Spectral gap of a quantum graph with 14 vertices and 17 wires

The wires are AB, AJ, AK, BC, BJ, CD, CF, DE, DG, EH, GJ of length 1; BE, DF, FL, GM, HI, HN of length 2. The Hamiltonian is −d²/dx², with ψ continuous and outgoing slopes that add up to zero at each vertex, so λ₁ = 0. Bound the gap λ₂. Then enclose the next levels.

Bounds are rounded outwards (lower ones down, upper ones up). Percentages and ratios come from the printed bounds.

Cutting AK, EH, FL, GM, HI or HN disconnects the graph, so rearrangement compares it only with an interval of the same length 23 (Nicaise): λ₂ ≥ π²/529 ≥ 0.0186.

From above, take ψ linear on each wire, with A = −3, B = −2, C = −2, D = −1, E = 2, F = −3, G = −3, H = 7, I = 10, J = −3, K = −3, L = −4, M = −4, N = 10.

wire | ℓ | ∫ψ′² | ∫ψ | ∫ψ²
AB | 1 | 1 | −5/2 | 19/3
AJ | 1 | 0 | −3 | 9
AK | 1 | 0 | −3 | 9
BC | 1 | 0 | −2 | 4
BE | 2 | 8 | 0 | 8/3
BJ | 1 | 1 | −5/2 | 19/3
CD | 1 | 1 | −3/2 | 7/3
CF | 1 | 1 | −5/2 | 19/3
DE | 1 | 9 | 1/2 | 1
DF | 2 | 2 | −4 | 26/3
DG | 1 | 4 | −2 | 13/3
EH | 1 | 25 | 9/2 | 67/3
FL | 2 | 1/2 | −7 | 74/3
GJ | 1 | 0 | −3 | 9
GM | 2 | 1/2 | −7 | 74/3
HI | 2 | 9/2 | 17 | 146
HN | 2 | 9/2 | 17 | 146
all | 23 | 62 | −1 | 1298/3

With its mean removed, λ₂ ≤ 62/(1298/3 − (−1)²/23) = 4278/29851 ≤ 0.1434.

On all such functions, ∫ψ′² − 0.138∫ψ² has the diagonal (2.862, 3.27, 2.862, 3.27, 2.316, 1.77, 2.316, 1.77, 0.408, 2.862, 0.954, 0.408, 0.408, 0.408) and the off-diagonals −1.023 for ℓ = 1 and −0.546 for ℓ = 2. Of its pivots 2.86, 2.90, 2.50, 2.85, 1.77, 0.911, 1.64, 1.03, 0.118, −0.892, 1.42, 0.348, 0.348, 0.0080, one is negative, so these functions' gap exceeds 0.138. The rest of a general ψ vanishes at the vertices, adds its energy without a cross term, and costs at least π²/4. By Cauchy–Schwarz, 1/λ₂ ≤ 1/0.138 + 4/π², so λ₂ ≥ 0.1306. Dividing the wires into equal elements, the same two arguments give:

length | nodes | lower | upper | width/upper | time
1 | 20 | 0.1340 | 0.1360 | 1.5% | 1 ms
1/2 | 43 | 0.13432 | 0.13479 | 0.35% | 3 ms
1/4 | 89 | 0.13438 | 0.13450 | 0.089% | 4 ms
1/8 | 181 | 0.134399 | 0.134428 | 0.022% | 20 ms

On a wire of length ℓ, a solution of energy k² is fixed by its end values, which allows an exact count. The number of levels below k² is Σ⌊kℓ/π⌋ plus the number of negative Gaussian pivots of the vertex matrix with diagonal Σ cot kℓ and off-diagonals −1/sin kℓ.

Here every kℓ is below π, so only the pivots count.

k | pivots, A to N | count
0.36661 | 7.81, 7.93, 6.83, 7.78, 4.84, 2.48, 4.48, 2.80, 0.314, −2.50, 3.82, 0.949, 0.942, 1.8×10⁻⁵ | 1
0.36662 | 7.81, 7.93, 6.83, 7.78, 4.84, 2.48, 4.48, 2.80, 0.314, −2.50, 3.82, 0.949, 0.942, −8.0×10⁻⁵ | 2

The count alone gives 0.1344028 ≤ λ₂ ≤ 0.1344103, and its lower bound is 7.2 times the first one.

The same count encloses the next levels, here beside Friedlander's lower bound (nπ/46)² and the levels ((n − 1)π/23)² of an interval, which are no bound in general.

n | Friedlander | interval | lower | upper
3 | 0.0419 | 0.0746 | 0.2680 | 0.2681
4 | 0.0746 | 0.168 | 0.4209 | 0.4210
5 | 0.116 | 0.299 | 0.6168 | 0.6169
6 | 0.167 | 0.466 | 0.7375 | 0.7376
7 | 0.228 | 0.672 | 1.166 | 1.167
8 | 0.298 | 0.914 | 1.652 | 1.654
9 | 0.377 | 1.19 | 1.677 | 1.679
10 | 0.466 | 1.51 | 2.467 | 2.468
11 | 0.564 | 1.87 | 2.467 | 2.468
12 | 0.671 | 2.26 | 3.153 | 3.155